Handy–Bessis bounds for a symmetric top in the potential 6 cos θ + 15 cos²θ, with M = 1 and K = 1

A symmetric top, whose axis is at an angle θ to a field, has H = J² + V with V = 6 cos θ + 15 cos²θ. Energies are in units of the rotational constant B, and leave out the constant (A − B)K². The angular momentum is M = 1 about the field and K = 1 about the axis, and J is not truncated. Bound the lowest level of this sector, E₀.

Bounds, including derived ones, are rounded outwards (lower ones down, upper ones up). Widths and widening factors come from the printed numbers.

Let z = cos θ, with a prime for d/dz. The lowest state has no node, so μₜ = ∫zᵗ Gψ dz, with G = (1 + z), are the moments of a positive measure. For a test function Gh, (H − E)Gh = GR with
  R = (z² − 1)h″ + (4z − 2)h′ + (15z² + 6z + 2 − E)h.
At E = E₀, ∫GRψ dz = 0. Taking h = zᵗ gives
  15μₜ₊₂ + 6μₜ₊₁ + [(t + 1)(t + 2) − E]μₜ − 2tμₜ₋₁ − t(t − 1)μₜ₋₂ = 0
With μ₀ = 1, in terms of E and μ₁,
  μ₂ = (−2 + E − 6μ₁)/15
  μ₃ = (14 − 2E − 18μ₁ + 5Eμ₁)/75
  μ₄ = (186 − 58E + 5E² + 768μ₁ − 60Eμ₁)/1125
  μ₅ = (−2072 + 536E − 20E² + 1614μ₁ − 470Eμ₁ + 25E²μ₁)/5625
  μ₆ = (−16068 + 9714E − 920E² + 25E³ − 162684μ₁ + 18660Eμ₁ − 450E²μ₁)/84375

Their Hankel matrix must be positive, also when weighted by 1 − z². For instance,
  μ₂ − μ₁² = (−2 + E − 6μ₁ − 15μ₁²)/15 ≥ 0
  μ₂μ₄ − μ₃² = (−192 + 94E − 16E² + E³ − 228μ₁ + 120Eμ₁ − 6E²μ₁ − 1116μ₁² + 180Eμ₁² − 15E²μ₁²)/3375 ≥ 0
Where that fails, some h has R > 0, which the integral above forbids at E₀. At E = 3,
  h = z² − 60z + 80
  h′ = 2z − 60
  h″ = 2
  R = 15z⁴ − 894z³ + 849z² + 296z + 38
R is positive for −1 < z < 1, with minimum 16 at z ≈ −0.142. As h > 0 too, the local energy E + R/h exceeds E, and E₀ > 3 (Barta).
At E = 5.33,
  h = z⁶ − 3z⁵ − 1.4z⁴ + 10.7z³ − 2.9z² − 14.5z + 10.44
  h′ = 6z⁵ − 15z⁴ − 5.6z³ + 32.1z² − 5.8z − 14.5
  h″ = 30z⁴ − 60z³ − 16.8z² + 64.2z − 5.8
  R = 15z⁸ − 39z⁷ + 11.67z⁶ + 30.09z⁵ − 13.838z⁴ − 6.731z³ + 2.857z² + 0.325z + 0.0348
R is positive for −1 < z < 1, with minimum 0.026 at z ≈ −0.0495. Also h > 0, so E₀ > 5.33.
At E = 5.7,
  h = z⁴ − 4z³ + 1.2z² + 6z − 4.2
  h′ = 4z³ − 12z² + 2.4z + 6
  h″ = 12z² − 24z + 2.4
  R = 15z⁶ − 54z⁵ + 18.3z⁴ + 32z³ − 7.44z² − 4.2z + 1.14
R is positive for −1 < z < 1, with minimum 0.10 at z ≈ 0.300. Here h < 0, so the local energy E + R/h is below E, and E₀ < 5.7.
At E = 5.38,
  h = −z⁶ + 5z⁵ + 2.6z⁴ − 20z³ + 5.6z² + 26.9z − 19.3
  h′ = −6z⁵ + 25z⁴ + 10.4z³ − 60z² + 11.2z + 26.9
  h″ = −30z⁴ + 100z³ + 31.2z² − 120z + 11.2
  R = −15z⁸ + 69z⁷ + 18.38z⁶ − 89.3z⁵ + 8.012z⁴ + 23.9z³ − 2.228z² − 1.522z + 0.234
R is positive for −1 < z < 1, with minimum 0.018 at z ≈ 0.196. Here h < 0, so the local energy E + R/h is below E, and E₀ < 5.38.
The table has the best bounds found as more moments are used, each with an exactly checked h. Diagonalization guides the search for E. The interval's width is relative to the first excitation energy in this sector, E₁ − E₀ ≈ 7.93.

moments up to | matrix size | E₀ | width | seconds
z² | 2 | [1.3, 23.1] | 2.7 | 0.03
z⁴ | 3 | [3.9, 11.1] | 0.91 | 0.03
z⁶ | 4 | [4.99, 5.59] | 0.076 | 0.04
z⁸ | 5 | [5.336, 5.373] | 0.0047 | 0.05
z¹⁰ | 6 | [5.3485, 5.34985] | 1.7×10⁻⁴ | 0.05
z¹² | 7 | [5.349360, 5.349391] | 3.9×10⁻⁶ | 0.06
z¹⁴ | 8 | [5.34937176, 5.34937226] | 6.3×10⁻⁸ | 0.06

With moments up to z⁶: leaving out the matrix weighted by 1 − z² widens the interval to [4.78, 5.61], by a factor of 1.4.

Perturbation theory about the free top multiplies its lowest state by 1 + h₁ + h₂ + …, with
  h₁ = −3z − 1.5z²
  h₂ = (96z + 192z² + 188z³ + 45z⁴)/56
Its partial sums, of the terms as rounded, compare with the best bounds on E₀ as follows.

order | energy term | sum | (sum − nearer bound)/(E₁ − E₀)
0 and 1 | 11 | 11.00 | 0.71
2 | −72/7 ≈ −10.29 | 0.71 | −0.59
3 | −72/35 ≈ −2.06 | −1.35 | −0.84
4 | ≈ 18.03 | 16.68 | 1.4
5 | ≈ 16.15 | 32.83 | 3.5
6 | ≈ −64.55 | −31.72 | −4.7

Let E* be the lowest level for M = 2. With test functions (1 − z)^(1/2) (1 + z)^(3/2) h,
  R = (z² − 1)h″ + (6z − 2)h′ + (15z² + 6z + 6 − E)h
  15μₜ₊₂ + 6μₜ₊₁ + [(t + 2)(t + 3) − E]μₜ − 2tμₜ₋₁ − t(t − 1)μₜ₋₂ = 0
  μ₂ = (−6 + E − 6μ₁)/15
  μ₃ = (22 − 2E − 48μ₁ + 5Eμ₁)/75
  μ₄ = (618 − 118E + 5E² + 1188μ₁ − 60Eμ₁)/1125
At E = 8.7,
  h = z⁴ + 100z³ − 50z² − 210z + 191
  h′ = 4z³ + 300z² − 100z − 210
  h″ = 12z² + 600z − 100
  R = 15z⁶ + 1506z⁵ − 116.7z⁴ − 1328z³ + 428z² + 53z + 4.3
R is positive for −1 < z < 1, with minimum 2.9 at z ≈ −0.0503. Also h > 0, so E* > 8.7.
At E = 9.1,
  h = z⁴ − 5z³ + 2.9z² + 7.6z − 7
  h′ = 4z³ − 15z² + 5.8z + 7.6
  h″ = 12z² − 30z + 5.8
  R = 15z⁶ − 69z⁵ + 46.4z⁴ + 18.9z³ − 9.79z² − 1.56z + 0.7
R is positive for −1 < z < 1, with minimum 0.080 at z ≈ 0.297. Here h < 0, so the local energy E + R/h is below E, and E* < 9.1.
Moments up to z¹⁴ put E* in [8.93111438, 8.93111455], and E* − E₀ in [3.58174212, 3.58174279].